The second electron miniband of an InGaAs-based superlattice with two layers in 8.5 nm

At zero in-plane momentum, an electron's envelope u(z) has H = −(d/dz) p (d/dz) + V, with p = (38.1/m) meV nm² for a relative mass m. These model layers repeat without end:

layer | material | d (nm) | V (meV) | m
1 | In0.52Al0.48As | 2.5 | 520 | 0.075
2 | In0.53Ga0.47As | 6 | 0 | 0.043

Enclose miniband 2 for all Bloch vectors, in meV.

All bounds are rounded outwards (lower ones down, upper ones up). Widths, gaps and percentages come from the printed bounds.

A free (Neumann) cut lets u jump, so it can only lower the levels. A hard (Dirichlet) one forces u = 0, and can only raise them. Neither leaves any dependence on the Bloch vector. Cutting all two interfaces leaves boxes with levels V + p(jπ/d)², from j = 0 if free and j = 1 if hard. Here p ≈ 508.0, 886.0 and pπ²/d² ≈ 802.2, 242.9. Rounded outwards, the free levels start 0, 242, 520 and the hard ones 243, 972, 1323.

Each level is certified by a count. A layer's solution with end values u and w gives ⟨H − E⟩ = a(u² + w²) − 2buw, where q = √(|E − V|/p), a = pq cot qd and b = pq/sin qd (hyperbolic if E < V). Adding these forms gives an exact Schur complement, a cyclic matrix in which neighbouring interfaces couple by −b (the last by +b if u is antiperiodic). So the levels below E number Σ ⌊qd/π⌋, over layers with E > V, plus that matrix's negative pivots (Wittrick–Williams).

By Floquet theory the bottom of miniband 2 is the second antiperiodic level. At E = 350.2, with p and q unrounded in the later columns:

layer | E − V | q | qd | a | b
1 | −169.8 | 0.5781 | 1.445 | 328.24 | 146.57
2 | 350.2 | 0.6287 | 3.772 | 763.21 | −944.87

From the interface before layer 1, the diagonal is 1091.45, 1091.45 and the corner entry −1091.44. These rounded entries have pivots 1091, 0.020, of the same signs as the exact ones, so the count is 1 + 0 = 1 and the bottom is above 350.2.

The top of miniband 2 is the second periodic level. At E = 461:

layer | E − V | q | qd | a | b
1 | −59 | 0.3408 | 0.852 | 250.14 | 180.55
2 | 461 | 0.7213 | 4.328 | 258.63 | −689.46

From the interface before layer 1, the diagonal is 508.77, 508.77 and the corner entry 508.91. These rounded entries have pivots 509, −0.28, of the same signs as the exact ones, so the count is 1 + 1 = 2 and the top is below 461.

Bisecting on the same count gives the levels for each choice of cut:

cut at | bottom ≥ | top ≤ | excess over the last row's width | time
every interface | 242 | 972 | 559% | –
middle of layer 1 only | 350.20 | 460.96 | none to these digits | 36 ms on average
middle of layer 2 only | 111 | 461 | 216% | –
no cut | 350.20 | 460.96 | – | 27 ms

With no cut, the bottom is also at most 350.21 and the top at least 460.95, so the width lies in [110.74, 110.76]. Miniband 1 ends in [111.21, 111.22], so the gap below lies in [238.98, 239.00]. Miniband 3 starts in [735.17, 735.18], so the gap above lies in [274.21, 274.23].